Proving the ground-state spin of a seven-site cluster with 14 bonds as the repulsion varies

The seven sites have one orbital each, and the 14 bonds are 1–2–3–4–5, 6–7, 1–4, 1–5, 1–6, 1–7, 2–4, 2–5, 2–6, 2–7 and 3–6. The Hamiltonian is H = −t Σ hᵢⱼ + U Σ nᵢ↑nᵢ↓ + V Σ (nᵢ − 1)(nⱼ − 1), where hᵢⱼ = Σσ (c†ᵢσ cⱼσ + h.c.) hops along a bond. Here t = 1 and V = 1.5 on the bonds, so energies are in units of t.

E(S) is the finite model's lowest energy with eight electrons and total spin S. Which spin is lowest at each point of 2 ≤ U ≤ 6?

Lower bounds are rounded down, intervals where the spin is proved are rounded inwards, and those that contain a crossing outwards. Percentages come from the printed intervals.

The one-electron levels are −4.201, −1, −0.545, 1 (twice), 1.747 and 2, so eight free electrons leave an open shell, with two in the two orbitals at 1. Values on a grid prove nothing in between, but each E is a minimum of functions linear in U, and so is concave. It therefore lies above the chord through any two lower bounds, between their points, and below the straight line ⟨H(U)⟩ of any one trial state, whose slope is that state's number of doubly occupied sites. The lower bounds below come from verified Cholesky factorizations (the numbers of multiplets are 490 for S = 0 and 588 for S = 1; 1.1 s in all), and the lines from the lowest state at each point, rounded upwards.

U | E(0) ≥ | line above E(0) | E(1) ≥ | line above E(1) | other spins ≥
2 | −7.7041 | −12.85 + 2.5731U | −7.4476 | −12.0114 + 2.282U | −4.9873
3 | −5.3017 | −11.9663 + 2.2216U | −5.2785 | −11.4307 + 2.0508U | −3.3574
3.15 | −4.9728 | −11.7874 + 2.1634U | −4.9736 | −11.3183 + 2.0143U | −3.1230
3.2 | −4.8652 | −11.7252 + 2.1438U | −4.8732 | −11.2796 + 2.0021U | −3.0455
3.5 | −4.2397 | −11.33 + 2.0259U | −4.2835 | −11.0366 + 1.9295U | −2.5870
4 | −3.2739 | −10.6431 + 1.8424U | −3.3482 | −10.6013 + 1.8134U | −1.8476
5 | −1.5731 | −9.4888 + 1.5832U | −1.6394 | −9.6999 + 1.6122U | −0.4586
6 | −0.0796 | −8.6344 + 1.4259U | −0.1083 | −8.8529 + 1.4575U | 0.8271

The lines above E(1) from U = 5 and 6 meet at U ≈ 5.4751, at a height of −0.8729. The nearest rival chord, under E(0), is at −0.8635 there and clears both ends too, so S = 1 on that whole interval. Between U = 3 and 3.15, the chord under E(1) minus the line −11.9663 + 2.2216U above E(0) goes from 0.0230 to −0.00534, which gives S = 0 from 3 up to 3.121. Between U = 3.5 and 3.2, the chord under E(0) minus the line −11.0366 + 1.9295U above E(1) goes from 0.04365 to −0.0030, which gives S = 1 from 3.5 down to 3.220. The points were chosen one at a time, each near the middle of a long stretch that was still open. Using every interval's chords and the lines from its two ends, they decide this much:

point added | proved | share of the range left open
2 and 6 | S = 0 on (2, 2.34); S = 1 on (5.94, 6) | 90%
4 | S = 0 on (2, 2.48); S = 1 on (3.82, 4.34) and (5.8, 6) | 70%
5 | S = 0 on (2, 2.48); S = 1 on (3.82, 6) | 34%
3 | S = 0 on (2, 3.07); S = 1 on (3.66, 6) | 15%
3.5 | S = 0 on (2, 3.09); S = 1 on (3.28, 6) | 4.8%
3.2 | S = 0 on (2, 3.13); S = 1 on (3.16, 6) | 0.75%
3.15 | S = 0 on (2, 3.143); S = 1 on (3.148, 6) | 0.13%

The singlet and the triplet cross somewhere in 3.143 ≤ U ≤ 3.148. At U = 3.15 their lines' slopes are 2.1634 and 2.0143, so raising U favours the triplet.